Ground-state energy of soft matter on a line with the contact repulsion max(0, 1 − r/1.8)^(3/2)

Identical classical particles lie on a line at mean density 1, with the pair energy v(r) = max(0, 1 − r/1.8)^(3/2). They may coincide. Bound e₀, the infimum of the energy per particle e over all periodic configurations, with any cell and any number of particles in it.

Bounds are rounded outwards (lower ones down, upper ones up) after allowing for numerical error, which can move even a round value. Unless stated otherwise, gaps come from the printed bounds, and shares of the gap are rounded so that they add up.

Poisson summation gives, for any smooth and rapidly falling radial h,
e = [ĥ(0) − h(0)]/2 + ½ Σ n (v − h)(r) + ½ Σ m ĥ(k),
where n is the mean number of partners at distance r, m ≥ 0 is the Bragg intensity at |k| > 0 (1 for each reciprocal vector of a lattice), and transforms use exp(−2πik·x). The first term is Cohn and Kumar's bound if h ≤ v and ĥ ≥ 0. Numerically v̂(0) = 1.440, and v̂ stays above −10⁻⁵ up to k = 4.

The best trial crystal from a wider scan, and four of its rivals, with each pair on a site costing v(0) = 1. Both v and e use the unrounded r, and e covers all shells, with the tail bounded.
crystal | per site | first three r (n) on other sites | v(r) | e, at most
evenly spaced | 1 | 1 (2), 2 (2), 3 (2) | 0.296, 0, 0 | 0.29629630
evenly spaced | 2 | 2 (4), 4 (4), 6 (4) | 0, 0, 0 | 0.501
evenly spaced | 3 | 3 (6), 6 (6), 9 (6) | 0, 0, 0 | 1.001
evenly spaced | 4 | 4 (8), 8 (8), 12 (8) | 0, 0, 0 | 1.51
evenly spaced | 5 | 5 (10), 10 (10), 15 (10) | 0, 0, 0 | 2.01
Here v is convex, so Jensen's inequality for the j-th neighbours, whose mean distance is j, already proves even spacing optimal. What follows shows how well the Fourier method recovers that.

A certificate of degree 3. With x = 0.5πr² and y = πk²/0.5, the transform takes x, x², x³ times e⁻ˣ to 0.5 − y, 0.75 − 3y + y², 1.875 − 11.25y + 7.5y² − y³ times 0.5^(−1/2) e⁻ʸ. So
h = (0.773 + 0.144x + 0.271x² − 0.0659x³) e⁻ˣ has
ĥ = 0.5^(−1/2) (0.9246875 − 0.215625y − 0.22325y² + 0.0659y³) e⁻ʸ.
Interval arithmetic proves h ≤ v and ĥ ≥ 0. It's nearly tight at r = 0.87 (v = 0.3714, h = 0.3705), r = 1.78 (v = 0.001171, h = 0.0005402) and k = 0.66 (ĥ = 0.0012). With ĥ(0) = 1.3077 it gives e₀ ≥ 0.267.

Higher degrees, verified in the same way, with the best of five widths. Gaps are relative to the upper bound. The shells (uncertified) are the first with a weight over 0.001 in the relaxed optimum, the cheapest n, m ≥ 0 that obey Poisson's formula to that degree. No configuration need have them.
degree | x/πr² | r (n) | k (m) | lower bound | gap | seconds (for that width)
3 | 0.5 | 0.868 (1.44), 1.784 (2.62) | 0.658 (0.47) | 0.2690 | 9.2% | 0.05
7 | 0.5 | 0.903 (1.56), 1.747 (1.94), 2.712 (1.77) | 0.631 (0.29), 1.128 (1.98) | 0.2790 | 5.8% | 0.07
15 | 1 | 0.884 (1.45), 1.142 (0.089), 1.433 (0.053) | 0.623 (0.31), 1.125 (1.71) | 0.2795 | 5.7% | 0.1
27 | 1 | 0.854 (0.93), 0.952 (0.58), 1.315 (0.039) | 0.621 (0.31), 1.122 (1.53) | 0.2796 | 5.6% | 0.2
41 | 2 | 0.838 (0.6), 0.924 (0.89), 1.214 (0.043) | 0.62 (0.32), 1.122 (1.54) | 0.2797 | 5.6% | 0.3
So 0.2797 ≤ e₀ ≤ 0.29629630.

The gap, from unrounded values, shell by shell in the best trial state:
shell | n or m | share of gap
r = 1 | 2 | 0.3%
r = 2 | 2 | 75.2%
r = 3 | 2 | 0.1%
k = 1 | 2 | 10.1%
k = 2 | 2 | 11.9%
k = 3 | 2 | 2.0%
Farther shells supply 0.4%.

The last h also proves e₀ ≥ 0.65235ρ − 0.37265 at every density ρ.

The relaxed optimum ignores that particles are indivisible. Its shells, unrounded, give the count X in a random interval of length 1.6 the variance 0.124, but an integer with that mean has at least 0.24. Averaging (X − 1)(X − 2) ≥ 0 gives Yamada's condition Σ n γ(r) ≥ 1.2, where γ is the overlap of two such windows, which ends at r = 1.6. So h + λγ ≤ v adds 0.6λ to the bound. With λ ≈ 0.47 and a new h of degree 41, 0.29629003 ≤ e₀ ≤ 0.29629630, which closes over 99% of the gap. The first shells move to r (n) = 1 (2), 2 (2), 3.001 (2), 3.631 (0.0012).